Grand potential of free fermions on the stacked triangular lattice at T = 1

The infinite stacked triangular lattice has a site at each integer (r₁,r₂,r₃). Bonds join sites that differ by (1,0,0), (0,1,0), (0,0,1) or (1,−1,0). Spinless fermions hop with the one-particle matrix h, whose elements are −1 on every bond, with site energies 2 measured from the chemical potential. With Boltzmann's constant 1, bound W = 1 − T ln 2 − Ω, where Ω is the grand potential per site.

Bounds are rounded outwards (lower ones down, upper ones up), and the gaps between them come from the printed numbers.

Over h's eigenvalues ε, Ω = ⟨ε⟩/2 − T⟨ln 2cosh(ε/2T)⟩. So W is the mean of g(x) = ln cosh((1/2)√x) over the spectrum of x = h². As a sum of T ln(1 + x/ν²) over Matsubara frequencies ν, g has derivatives of alternating sign. The largest absolute row sum of h is 10, so x ≤ 100.

Summing the squares in a row of hᵏ gives the diagonal of h²ᵏ.
h²: 2² + 8×1² = 12; h⁴: 12² + 2×4² + 24×2² + 8×1² = 280; h⁶: 44² + 2×33² + 6×21² + 32×6² + 36×3² + 8×1² = 8244; h⁸: 280² + 2×152² + 18×72² + 6×68² + 2×64² + 12×24² + 6×22² + 48×12² + 14×8² + 18×6² + 42×4² + 8×1² = 272808.

For k = 0, 1, …, the moments mₖ = ⟨xᵏ⟩ begin 1, 12, 280, 8244, 272808, 9689992, 361318324, 13967649960. The means of (100 − x)xᵏ begin 88, 920, 19756, 551592, 17590808, 607680876.

A Gauss, Radau or Lobatto rule replaces the spectrum by a few weighted nodes with the same moments up to order K, fixing none, one or both ends of x's range as nodes. The others are the roots of a polynomial that is orthogonal under the weight which vanishes at those ends. The rule integrates a Hermite interpolant of g, whose remainder has one sign, so rules with a node at 0 give lower bounds and the others upper bounds.
K = 1: Lobatto gives (22/25) g(0) + (3/25) g(100), so W ≥ 0.516.
   Gauss gives g(12), so W ≤ 1.070.
K = 2: Radau gives (17/35) g(0) + (18/35) g(70/3), so W ≥ 0.889.
   Radau gives (968/985) g(115/11) + (17/985) g(100) ≈ 0.946 + 0.074, so W ≤ 1.020.
K = 3: Lobatto gives 0.4516 g(0) + 0.5456 g(4939/230) + 0.002841 g(100) ≈ 0 + 0.891 + 0.012, so W ≥ 0.903.
   Gauss, from the roots of 34x² − 1221x + 5132, gives 0.7274 g(4.861) + 0.2726 g(31.05) ≈ 0.374 + 0.572, so W ≤ 0.946.
K = 4: Radau, from the roots of 1283x² − 60336x + 526419, gives 0.3070 g(0) + 0.52629 g(11.573) + 0.1667 g(35.45) ≈ 0 + 0.5476 + 0.3811, so W ≥ 0.928.
   Radau, from the roots of 55758x² − 1897786x + 7322819, gives 0.70064 g(4.437) + 0.29893 g(29.60) + 0.00043086 g(100) ≈ 0.333 + 0.607 + 0.002, so W ≤ 0.942.
K = 5: Lobatto, from the roots of x² − 45.118x + 369.31, gives 0.2910 g(0) + 0.52376 g(10.744) + 0.1852 g(34.37) + 7.272×10⁻⁵ g(100) ≈ 0 + 0.5147 + 0.4150 + 0.0003, so W ≥ 0.9300.
   Gauss, from the roots of 161627x³ − 9667342x² + 140526438x − 311914484, gives 0.54521 g(2.6977) + 0.350218 g(18.5495) + 0.10457 g(38.565) ≈ 0.16628 + 0.51611 + 0.25242, so W ≤ 0.9349.

Gaps are relative to the last row's midpoint, W ≈ 0.933, and some odd K are skipped.
K | W ≥ | W ≤ | gap/W
6 | 0.9326 | 0.9344 | 0.19%
7 | 0.93283 | 0.93347 | 0.069%
8 | 0.93317 | 0.93341 | 0.026%
10 | 0.933239 | 0.933274 | 0.0038%
12 | 0.9332495 | 0.9332546 | 0.00055%
14 | 0.93325104 | 0.93325181 | 8.3×10⁻⁵%
These rules and 14 exact moments took 0.1 s. The high-temperature series begins 3/2 − 35/24 + 229/80 − 64413/8960 ≈ −4.285, with growing terms from the second on. At K = 8, knowing only x ≤ 200 gives W ≤ 0.93344, and having no ceiling W ≤ 0.93347, which multiply the gap by 1.1 and 1.3.

The derivatives of ½√x tanh(√x/2T) and of √x alternate too. At K = 14, the first gives the energy −0.3517091 ≤ ⟨H − μN⟩ ≤ −0.3516996 per site, hence for the entropy s = (⟨H − μN⟩ − Ω)/T, 0.274689 ≤ s ≤ 0.274700. The second gives −0.499 ≤ Ω ≤ −0.479 at T = 0.